Frustrating spins 3/2 on a pair of edge-sharing tetrahedra

All 6 sites have spin s = 3/2. H = Σ J Sᵢ·Sⱼ over 11 bonds:
J = 1 on 1–4, 1–6, 2–4, 2–6, 3–4, 5–6
J = x on 1–2, 1–3, 1–5, 2–3, 2–5
As x rises from 0, bound the first point x* at which the ground state's total spin changes.

Bounds are rounded outwards (lower ones down, upper ones up), and the intercepts and slopes of the states' lines are rounded up. Percentages come from the printed bounds.

Write H = A + xB. For x ≤ 0, Lieb–Mattis applies to the sublattices {1,2,3,5} and {4,6}, of spins 4×3/2 = 6 and 2×3/2 = 3, so S = 3. Let E be the lowest energy with S = 3, and F that of the other 9 sectors. Certified diagonalization (<0.1 s) gives, at x = 0:
S | multiplets | energy ≥ | slope ⟨B⟩ ≤
0 | 34 | −12.824 | 1.455
1 | 90 | −14.100 | 4.660
2 | 120 | −15.249 | 7.761
3 | 120 | −16.313 | 10.877
4 | 96 | −13.341 | 10.755
5 | 64 | −9.624 | 10.622
6 | 35 | −5.122 | 10.554
The 3 sectors left out have energy ≥ 0.206.

Split B into solvable pieces, with S(…) summing spins:
  0.5 S(1,2)·S(3,5) ≥ −0.5×3×(3 + 1) = −6
  0.25 S(1,2,3)² ≥ 0.25×(1/2)×(3/2) = 0.1875; likewise S(1,2,5)²
Pairs in several pieces get their full J: 2×0.5 = 1 on 1–2, 1–3 (and pairs equivalent by symmetry). Subtract the squares' s(s+1) terms, 1.5×3.75 = 5.625. So B ≥ −6 + 2×0.1875 − 5.625 = −11.25. By Weyl, F ≥ −15.249 − 11.25x while E's state at x = 0 gives E ≤ −16.312 + 10.877x, so x* ≥ 1.063/22.127 ≥ 0.0480.

E and F are concave, so they lie above their chords and below their states' lines ⟨A⟩ + x⟨B⟩. The spin holds while one of E's lines is under F's chords, and has changed once one of F's lines is under E's chords. A coarse scan first finds the spin changed at x = 0.5, so start there.
x = 0.5: E ≥ −11.132 with line −14.834 + 7.406x, and F ≥ −12.416 (S = 0) with line −12.362 − 0.105x.
  −16.312 + 10.877x minus F's chord is −1.063 at 0 and 1.5425 at 0.5, so x* ≥ 0.5×1.063/2.6055 ≥ 0.20.
  −12.362 − 0.105x minus E's chord is 3.951 at 0 and −1.2825 at 0.5, so x* ≤ 0.5×3.951/5.2335 ≤ 0.38.
x = 0.3: E ≥ −13.093 with line −16.242 + 10.5x, and F ≥ −12.962 (S = 2) with line −15.188 + 7.425x.
  [0, 0.3] is safe: at worst, at 0.3, −13.092 < −12.962.
  −16.242 + 10.5x minus F's chord is −0.13 at 0.3 and 1.424 at 0.5, so x* ≥ 0.3 + 0.2×0.13/1.554 ≥ 0.316.
  −15.188 + 7.425x minus E's chord is 0.1325 at 0.3 and −0.3435 at 0.5, so x* ≤ 0.3 + 0.2×0.1325/0.476 ≤ 0.356.
x = 0.38: E ≥ −12.264 with line −16.138 + 10.196x, and F ≥ −12.474 (S = 1) with line −13.616 + 3.007x.
  −16.242 + 10.5x minus F's chord is −0.13 at 0.3 and 0.222 at 0.38, so x* ≥ 0.3 + 0.08×0.13/0.352 ≥ 0.329.
  −15.188 + 7.425x minus E's chord is 0.1325 at 0.3 and −0.1025 at 0.38, so x* ≤ 0.3 + 0.08×0.1325/0.235 ≤ 0.346.
x = 0.34: E ≥ −12.6753 with line −16.2029 + 10.3757x, and F ≥ −12.666 (S = 2) with line −15.1569 + 7.3264x.
  [0.3, 0.34] is safe: at worst, at 0.34, −12.675 < −12.666.
  −16.2029 + 10.3757x minus F's chord is −0.009162 at 0.34 and 0.213866 at 0.38, so x* ≥ 0.34 + 0.04×0.009162/0.223028 ≥ 0.3416.
  −15.1569 + 7.3264x minus E's chord is 0.009376 at 0.34 and −0.108868 at 0.38, so x* ≤ 0.34 + 0.04×0.009376/0.118244 ≤ 0.3432.
x = 0.344: E ≥ −12.6338 with line −16.1978 + 10.3609x, and F ≥ −12.6367 (S = 2) with line −15.1529 + 7.3146x.
  −16.2029 + 10.3757x minus F's chord is −0.009162 at 0.34 and 0.0030408 at 0.344, so x* ≥ 0.34 + 0.004×0.009162/0.0122028 ≥ 0.3430.
  −15.1529 + 7.3146x minus E's chord is 0.009364 at 0.34 and −0.0028776 at 0.344, so x* ≤ 0.34 + 0.004×0.009364/0.0122416 ≤ 0.3431.

So 0.3430 ≤ x* ≤ 0.3431. The width is 0.029% of the lower end, and Weyl's bound reached 14% of that end. To first order in x, S = 2 would cross at (−15.249 + 16.313)/(10.877 − 7.761) ≈ 0.341. Classical spins start to cant near 0.333. Further diagonalization finds a ground state with S = 2 at x = 0.344; S = 0 at x = 0.5; S = 1, 2 or 3 (tied to rounding) at x = 1; S = 3 at x = 1.5, 2, 3, 5 and 10.